Testing a trial state with one node for a quartic single well

(a) A particle on the line has H = −d²/dx² + V with V = x⁴/4 − x³/4 (ħ²/2m = 1). E₀ < E₁ < … are its levels. The state ψ = (1/4 + x)φ with φ = e^(−(x − 1/2)²/2) has as many nodes as the eigenfunction of E₁, and mean energy C. Prove or refute the claim E₁ ≤ C.
(b) As in (a), with V = x⁴ − x³/4, ψ = (1/3 + x)φ and φ = e^(−x²).
(c) As in (a), with V = 2x⁴ − x³/4, ψ = (1/3 + x)φ and φ = e^(−x²).

Bounds are rounded outwards (lower ones down, upper ones up), and C is rounded towards E₁. Gaps and percentages come from the rounded numbers as printed.

(a) The variational principle covers the trial state only if it is orthogonal to the exact lowest state. Here ψ′/φ = −x² + x/4 + 9/8. Averaging over the normalized φ², x is Gaussian with mean 1/2 and variance 1/2, so ⟨x⟩ = 1/2, ⟨x²⟩ = 3/4, ⟨x³⟩ = 7/8, ⟨x⁴⟩ = 25/16, ⟨x⁵⟩ = 81/32 and ⟨x⁶⟩ = 331/64. Then
  norm = ⟨x² + x/2 + 1/16⟩ = 3/4 + 1/4 + 1/16 = 17/16
  kinetic = ⟨x⁴ − x³/2 − 35x²/16 + 9x/16 + 81/64⟩ = 25/16 − 7/16 − 105/64 + 9/32 + 81/64 = 33/32
  potential = ⟨x⁶/4 − x⁵/8 − 7x⁴/64 − x³/64⟩ = 331/256 − 81/256 − 175/1024 − 7/512 = 811/1024
so C = (33/32 + 811/1024)/(17/16) = 1867/1088 < 1.716.

The harmonic potential V₀ = 25x²/36 − 25x/72 has levels eₙ = (5/6)(2n + 1) − 25/576. Since
  V − V₀ + 5/8 = x⁴/4 − x³/4 − 25x²/36 + 25x/72 + 5/8 = (1/4)(x² − x/2 − 31/20)² + (13/720)(x − 29/26)² + 179/93600 ≥ 0
min–max gives E₁ ≥ 1415/576 − 5/8 = 1055/576. That exceeds C, so the claim is false.

A second Ritz value is always an upper bound. Take φ = e^(−(x − 1/4)²/2) and the orthogonal χ = (x − 1/4)φ. Matrix elements are taken as (g, Hh) = ∫(g′h′ + Vgh). Averaging over the normalized φ², x is Gaussian with mean 1/4 and variance 1/2, so ⟨x⟩ = 1/4, ⟨x²⟩ = 9/16, ⟨x³⟩ = 25/64, ⟨x⁴⟩ = 241/256, ⟨x⁵⟩ = 1041/1024 and ⟨x⁶⟩ = 10681/4096. Then
  (φ, Hφ) = ⟨x⁴/4 − x³/4 + x² − x/2 + 1/16⟩ = 241/1024 − 25/256 + 9/16 − 1/8 + 1/16 = 653/1024
  (φ, Hχ) = ⟨x⁵/4 − 5x⁴/16 + 17x³/16 − 3x²/4 − 13x/16 + 15/64⟩ = 1041/4096 − 1205/4096 + 425/1024 − 27/64 − 13/64 + 15/64 = −1/64
  (χ, Hχ) = ⟨x⁶/4 − 3x⁵/8 + 73x⁴/64 − 65x³/64 − 13x²/8 + 15x/16 + 225/256⟩ = 10681/16384 − 3123/8192 + 17593/16384 − 1625/4096 − 117/128 + 15/64 + 225/256 = 2349/2048
  ‖χ‖² = ⟨x² − x/2 + 1/16⟩ = 9/16 − 1/8 + 1/16 = 1/2
The Ritz values solve (E − 653/1024)(E − 2349/1024) = 1/2048, so E₀ ≤ 1501/1024 − √((53/64)² + 1/2048) < 0.638 and E₁ ≤ 1501/1024 + √((53/64)² + 1/2048) < 2.295.

So 1.831 ≤ E₁ ≤ 2.295, a gap of 28% of the spacing E₁ − E₀ (1.64). Numerically (uncertified) E₁ ≈ 2.2544. On the same scale the lower bound misses it by 26%, and the upper by 2.5%.

(b) Here ψ′/φ = −2x² − 2x/3 + 1. Averaging over the normalized φ², x is Gaussian with mean 0 and variance 1/4, so ⟨x⟩ = 0, ⟨x²⟩ = 1/4, ⟨x³⟩ = 0, ⟨x⁴⟩ = 3/16, ⟨x⁵⟩ = 0 and ⟨x⁶⟩ = 15/64. Then
  norm = ⟨x² + 2x/3 + 1/9⟩ = 1/4 + 1/9 = 13/36
  kinetic = ⟨4x⁴ + 8x³/3 − 32x²/9 − 4x/3 + 1⟩ = 3/4 − 8/9 + 1 = 31/36
  potential = ⟨x⁶ + 5x⁵/12 − x⁴/18 − x³/36⟩ = 15/64 − 1/96 = 43/192
so C = (31/36 + 43/192)/(13/36) = 625/208 < 3.005.

The harmonic potential V₀ = 9x²/4 − 9x/40 has levels eₙ = (3/2)(2n + 1) − 9/1600. Since
  V − V₀ + 7/5 = x⁴ − x³/4 − 9x²/4 + 9x/40 + 7/5 = (x² − x/8 − 7/6)² + (1/35)(x − 7/6)² + 263x²/6720 ≥ 0
min–max gives E₁ ≥ 7191/1600 − 7/5 = 4951/1600. That exceeds C, so the claim is false.

Take φ = e^(−5x²/6) and the orthogonal χ = xφ. Averaging over the normalized φ², x is Gaussian with mean 0 and variance 3/10, so ⟨x⟩ = 0, ⟨x²⟩ = 3/10, ⟨x³⟩ = 0, ⟨x⁴⟩ = 27/100, ⟨x⁵⟩ = 0 and ⟨x⁶⟩ = 81/200. Then
  (φ, Hφ) = ⟨x⁴ − x³/4 + 25x²/9⟩ = 27/100 + 5/6 = 331/300
  (φ, Hχ) = ⟨x⁵ − x⁴/4 + 25x³/9 − 5x/3⟩ = −27/400
  (χ, Hχ) = ⟨x⁶ − x⁵/4 + 25x⁴/9 − 10x²/3 + 1⟩ = 81/200 + 3/4 − 1 + 1 = 231/200
  ‖χ‖² = ⟨x²⟩ = 3/10
The Ritz values solve (E − 331/300)(E − 77/20) = 243/16000, so E₀ ≤ 743/300 − √((103/75)² + 243/16000) < 1.098 and E₁ ≤ 743/300 + √((103/75)² + 243/16000) < 3.856.

So 3.094 ≤ E₁ ≤ 3.856, a gap of 28% of the spacing E₁ − E₀ (2.73). Numerically (uncertified) E₁ ≈ 3.7785. On the same scale the lower bound misses it by 25%, and the upper by 2.8%.

(c) Here ψ′/φ = −2x² − 2x/3 + 1. Averaging over the normalized φ², x is Gaussian with mean 0 and variance 1/4, so ⟨x⟩ = 0, ⟨x²⟩ = 1/4, ⟨x³⟩ = 0, ⟨x⁴⟩ = 3/16, ⟨x⁵⟩ = 0 and ⟨x⁶⟩ = 15/64. Then
  norm = ⟨x² + 2x/3 + 1/9⟩ = 1/4 + 1/9 = 13/36
  kinetic = ⟨4x⁴ + 8x³/3 − 32x²/9 − 4x/3 + 1⟩ = 3/4 − 8/9 + 1 = 31/36
  potential = ⟨2x⁶ + 13x⁵/12 + x⁴/18 − x³/36⟩ = 15/32 + 1/96 = 23/48
so C = (31/36 + 23/48)/(13/36) = 193/52 < 3.72.

The harmonic potential V₀ = 25x²/9 − 5x/27 has levels eₙ = (5/3)(2n + 1) − 1/324. Since
  V − V₀ + 1 = 2x⁴ − x³/4 − 25x²/9 + 5x/27 + 1 = 2(x² − x/16 − 7/10)² + (83/5760)(x + 88/249)² + 3059/168075 ≥ 0
min–max gives E₁ ≥ 1619/324 − 1 = 1295/324. That exceeds C, so the claim is false.

Take φ = e^(−x²) and the orthogonal χ = xφ. Averaging over the normalized φ², x is Gaussian with mean 0 and variance 1/4, so ⟨x⟩ = 0, ⟨x²⟩ = 1/4, ⟨x³⟩ = 0, ⟨x⁴⟩ = 3/16, ⟨x⁵⟩ = 0 and ⟨x⁶⟩ = 15/64. Then
  (φ, Hφ) = ⟨2x⁴ − x³/4 + 4x²⟩ = 3/8 + 1 = 11/8
  (φ, Hχ) = ⟨2x⁵ − x⁴/4 + 4x³ − 2x⟩ = −3/64
  (χ, Hχ) = ⟨2x⁶ − x⁵/4 + 4x⁴ − 4x² + 1⟩ = 15/32 + 3/4 − 1 + 1 = 39/32
  ‖χ‖² = ⟨x²⟩ = 1/4
The Ritz values solve (E − 11/8)(E − 39/8) = 9/1024, so E₀ ≤ 25/8 − √((7/4)² + 9/1024) = 25/8 − √3145/32 < 1.38 and E₁ ≤ 25/8 + √((7/4)² + 9/1024) = 25/8 + √3145/32 < 4.88.

So 3.99 ≤ E₁ ≤ 4.88, a gap of 26% of the spacing E₁ − E₀ (3.45). Numerically (uncertified) E₁ ≈ 4.779. On the same scale the lower bound misses it by 23%, and the upper by 2.9%.